Hydrogen in a hard sphere with a trigonal field

In atomic units and without spin, H = ½p² − 1/r + 30(x³ − 3xy²) in the continuum ball r < 1, with ψ = 0 at its wall. Enclose E, the lowest level with L_z ≡ 0 mod 3, even parity in y and even parity in z. Levels are counted within that sector.

Bounds are rounded outwards (lower ones and floors down, upper ones up). Gaps come from the printed numbers.

Split off U = 30(x³ − 3xy²), which is at least −30 in the ball. The rest separates, and local energies bound its first levels:
level | orbital (m) | at least | with U = −30
1 | 1s | 2.37 | −27.63
2 | 3d (0) | 14.96 | −15.04
3 | 2s | 16.57 | −13.43
4 | 4f (3) | 22.89 | −7.11
5 | 5g (0) | 32.03 | 2.03
6 | 4d (0) | 39.31 | 9.31
7 | 3s | 40.86 | 10.86
8 | 6h (3) | 42.37 | 12.37
9 | 5f (3) | 52.39 | 22.39

Try f = (1 − r)Y(0, 0), where Y(ℓ, m) are normalized spherical harmonics with Condon–Shortley signs, taken real and going as cos mφ.
  (x³ − 3xy²)Y(0, 0) = r³[−(2√70/35)Y(3, 3)], and ⟨r³⟩ = 5/28.
With ⟨½p²⟩ = 5 and ⟨1/r⟩ = 5/2, E ≤ 5 − 2.5 ≤ 2.50, and the variance is 16.22. Temple's bound E ≥ ⟨H⟩ − variance/(ρ − ⟨H⟩) needs a floor ρ under level 2 but above ⟨H⟩, and −15.04 is too low.

To raise it, replace U by sU − 30(1 − s), so that every level rises with s. A floor ρ for one level then stays valid at larger s. There, each negative root of (H − ρ)v = μ(H − ρ)²v in a basis gives a floor ρ + 1/μ for one of the levels below (Lehmann). With 123 polynomials, and each s chosen beforehand from their Ritz values:
s | floor used | new floors, from level 1 | seconds, given the matrices
0.3 | 22.39 for level 9 | −18.67, −6.21, −4.64, 2.12, 10.89, 18.19, 19.77, 21.48 | 0.006
0.5 | 18.19 for level 6 | −12.75, −0.58, 1.11, 8.46, 16.65 | 0.006
0.7 | 16.65 for level 5 | −6.87, 4.79, 6.90, 14.88 | 0.005
0.95 | 14.88 for level 4 | 0.41, 11.22, 14.23 | 0.005
1 | 14.23 for level 3 | 1.85, 12.48 | 0.004
With ρ = 12.48 as the floor for level 2, the single function f gives E ≥ 2.500 − 16.22/9.98 ≥ 0.8. Four orthogonal functions, each normalized, do better:
function | row of H | row of H² | coefficient
(1 − r)Y(0, 0) | 2.500, 1.323, 0, −3.531 | 22.468, 56.179, −15.538, −111.666 | 20
(1 − r)(r − 1/2)Y(0, 0) | 1.323, 17.500, 0, −4.671 | 56.179, 474.853, −23.492, −258.072 | −2
r²(1 − r)Y(2, 0) | 0, 0, 16.500, 4.401 | −15.538, −23.492, 434.371, 228.831 | 1
r³(1 − r)Y(3, 3) | −3.531, −4.671, 4.401, 26.125 | −111.666, −258.072, 228.831, 1184.851 | 1
That mixture has ⟨H⟩ ≈ 893.031/406 ≈ 2.200, ⟨H²⟩ ≈ 4507.272/406 ≈ 11.102 and variance 6.26, so 1.59 ≤ E ≤ 2.20.

Lehmann's lower bound is Temple's for the best mixture. Here it and Ritz's upper bound use polynomials in r, x, y and z that vanish at the wall, and Δ ≈ 10.6 is the distance to level 2.
degree | functions | Lehmann from 12.48 | Ritz | gap/Δ | seconds, given the matrices
1 | 1 | 0.8 | 2.6 | 0.17 | 0.003
2 | 2 | 1.44 | 2.39 | 0.090 | 0.004
3 | 4 | 1.55 | 2.38 | 0.078 | 0.003
4 | 7 | 1.79 | 1.93 | 0.013 | 0.003
5 | 11 | 1.838 | 1.874 | 0.0034 | 0.003
7 | 23 | 1.8533 | 1.8578 | 4.2e-4 | 0.004
9 | 41 | 1.85418 | 1.85463 | 4.2e-5 | 0.004
11 | 67 | 1.854420 | 1.854455 | 3.3e-6 | 0.005
14 | 123 | 1.85445194 | 1.85445257 | 5.9e-8 | 0.01
The first floor, −15.04, is below E itself.

The best function has ⟨x³ − 3xy²⟩ ≈ −0.0397 (f has 0), and its largest weights are 0.9694 on Y(0, 0), 0.0278 on Y(3, 3), 0.0023 on Y(2, 0), 3.2e-4 on Y(6, 6) and 8.9e-5 on Y(4, 0) (uncertified).

Scaling the applied field:
factor | steps in s | level 2's floor before | after | lower | upper
0.1 | 1 | 11.96 | 14.94 | 2.3694 | 2.3695
0.3 | 2 | 5.96 | 14.79 | 2.3328 | 2.3329
0.7 | 4 | −6.04 | 13.79 | 2.1375 | 2.1376
1 | 5 | −15.04 | 12.48 | 1.8544 | 1.8545
1.3 | 6 | −24.04 | 10.92 | 1.3996 | 1.3997